Two qubits with Heisenberg exchange, and two modes with transverse and rotating-wave coupling

With Pauli matrices X, Y, Z and untruncated oscillators a and b, in units of a's quantum,
H = 0.5(Z₁ + Z₂) + 0.5(X₁X₂ + Y₁Y₂ + Z₁Z₂) + a†a + 2b†b + 0.4(X₁ + X₂)(a + a†) + [(0.4X₁ − 0.4iY₁)b† + h.c.].
Bound the ground energy E from below, by sums of squares and by constraints on the ground state's moments.

Bounds are rounded outwards (lower ones down, upper ones up). Gaps and percentages come from the printed numbers, unless stated otherwise.

H is real and commutes with Z₁Z₂(−1)^(a†a + b†b). A Ritz state with up to 6 quanta gives E ≤ −1.61183505, which is S ≈ 0.112 below the uncoupled level at −1.500. Dropping the squares A†A with A = 0.4(X₁ + X₂) + a and 2A†A with A = 0.2X₁ − 0.2iY₁ + b leaves −0.48 + 0.34Z₁ + 0.5Z₂ + 0.18X₁X₂ + 0.5(Y₁Y₂ + Z₁Z₂), so E ≥ −1.6786, a gap of 0.60 S.

Any other squares A†A may be dropped too, if what remains acts on the qubits alone. Letting A combine a, a†, b, b† and qubit operators of the same symmetry gives −1.6244, closing 81% of that gap. Further terms in A, the best pair first, with the runners-up in brackets:
Z₁b and Z₁b†: −1.6135, 98% closed (in their place, the pair with Z₂b would reach about −1.6141 and that with Z₁a −1.6158).
X₁X₂a and X₁X₂a†: −1.61205, 99.7% closed (in their place, the pair with Y₁Y₂a would reach about −1.61220 and that with Z₁Z₂a −1.61222).

Allowing every A that is linear in the oscillators is the same as minimizing ⟨H⟩ over moments of degree 2 with all ⟨A†A⟩ ≥ 0, and gives −1.611849. An eigenstate also has ⟨[H, O]⟩ = 0, which that optimum violates. Of the most violated cases, these four gain most, with shares from unrounded bounds:
[H, iY₁a] = −0.4Z₁ − 0.4iY₁X₂ + X₁a − iY₁a + X₁Z₂a − Z₁X₂a − 0.8(Z₁a² + Z₁a†a + Z₁ab + Z₁b†a) has the mean −8.2e-4. Imposed alone, it closes 1.6% of what is left.
[H, X₁Z₂a] = −0.4Z₂ − 0.4iX₁Y₂ + i(Y₁a − Y₂a) − X₁Z₂a + iY₁Z₂a − 0.8i(X₁Y₂a² + X₁Y₂a†a) + 0.8(Z₁Z₂ab − Z₁Z₂b†a) has the mean 8.1e-4. Imposed alone, it closes 1.5% of what is left.
[H, X₁a] = −0.4 − 0.4X₁X₂ − X₁a + iY₁a + i(Y₁Z₂a − Z₁Y₂a) + 0.8(Z₁ab − Z₁b†a) has the mean 7.6e-4. Imposed alone, it closes 1.4% of what is left.
[H, iY₂a] = −0.4Z₂ − 0.4iX₁Y₂ + X₂a − iY₂a − X₁Z₂a + Z₁X₂a − 0.8(Z₂a² + Z₂a†a) has the mean 7.5e-4. Imposed alone, it closes 1.3% of what is left.
A ground state has ⟨O†[H, O]⟩ ≥ 0 as well, since O cannot lower its energy. The cases that limit the fourth moments are
O = a²: ⟨0.8(X₁a†²a + X₂a†²a) + 2a†²a²⟩ ≤ 0.
O = ab: ⟨0.4(X₁a†b†a + X₁a†b†b + X₂a†b†b) − 0.4iY₁a†b†a + 3a†b†ab⟩ ≤ 0.
O = b²: ⟨0.8X₁b†²b − 0.8iY₁b†²b + 4b†²b²⟩ ≤ 0.

In the table O runs over the products whose commutator fits the degree, and ⟨Oᵢ†[H, Oⱼ]⟩ is a positive matrix.
constraints | moments | lower bound | gap/S | time
degree 2: squares | 65 | −1.611849 | 1.2e-4 | 10 ms
and [H, O] | 65 | −1.6118445 | 8.4e-5 | 10 ms
and O†[H, O] | 65 | −1.6118445 | 8.4e-5 | 40 ms
degree 4: squares alone | 291 | −1.611849 | 1.2e-4 | 0.1 s
and O†[H, O] for O = a², ab, b² | 291 | −1.61183520 | 1.3e-6 | 0.1 s
and [H, O] | 291 | −1.61183513 | 7.1e-7 | 0.2 s
and O†[H, O] | 291 | −1.61183507 | 1.8e-7 | 0.6 s
Squares of degree 4 alone gain nothing, as their quartic terms cannot cancel. The solver's residuals are bounded with the ground state's ‖aᵏψ‖ ≤ 0.8ᵏ and ‖bᵏψ‖ ≤ 0.4ᵏ, which follow from taking those powers for O. Maximizing ⟨H⟩ under the last row's constraints gives E ≤ −1.6118350 with no trial state.

With ⟨H⟩ held below the Ritz bound, the sixth row encloses these moments of the equal mixture of ground states:
moment | first row's optimum (uncertified) | proved
⟨Z₁⟩ | 0.081 | [0.0809, 0.0810]
⟨Z₂⟩ | −0.156 | [−0.1563, −0.1561]
⟨X₁X₂⟩ | −0.951 | [−0.9516, −0.9515]
⟨Y₁Y₂⟩ | −0.955 | [−0.9550, −0.9549]
⟨Z₁Z₂⟩ | −0.924 | [−0.9240, −0.9239]
⟨X₁a⟩ | −0.009 | [−0.0092, −0.0091]
⟨X₂a⟩ | −0.002 | [−0.0017, −0.0016]
⟨X₁b⟩ | −0.141 | [−0.1410, −0.1409]
⟨iY₁b⟩ | −0.144 | [−0.1441, −0.1440]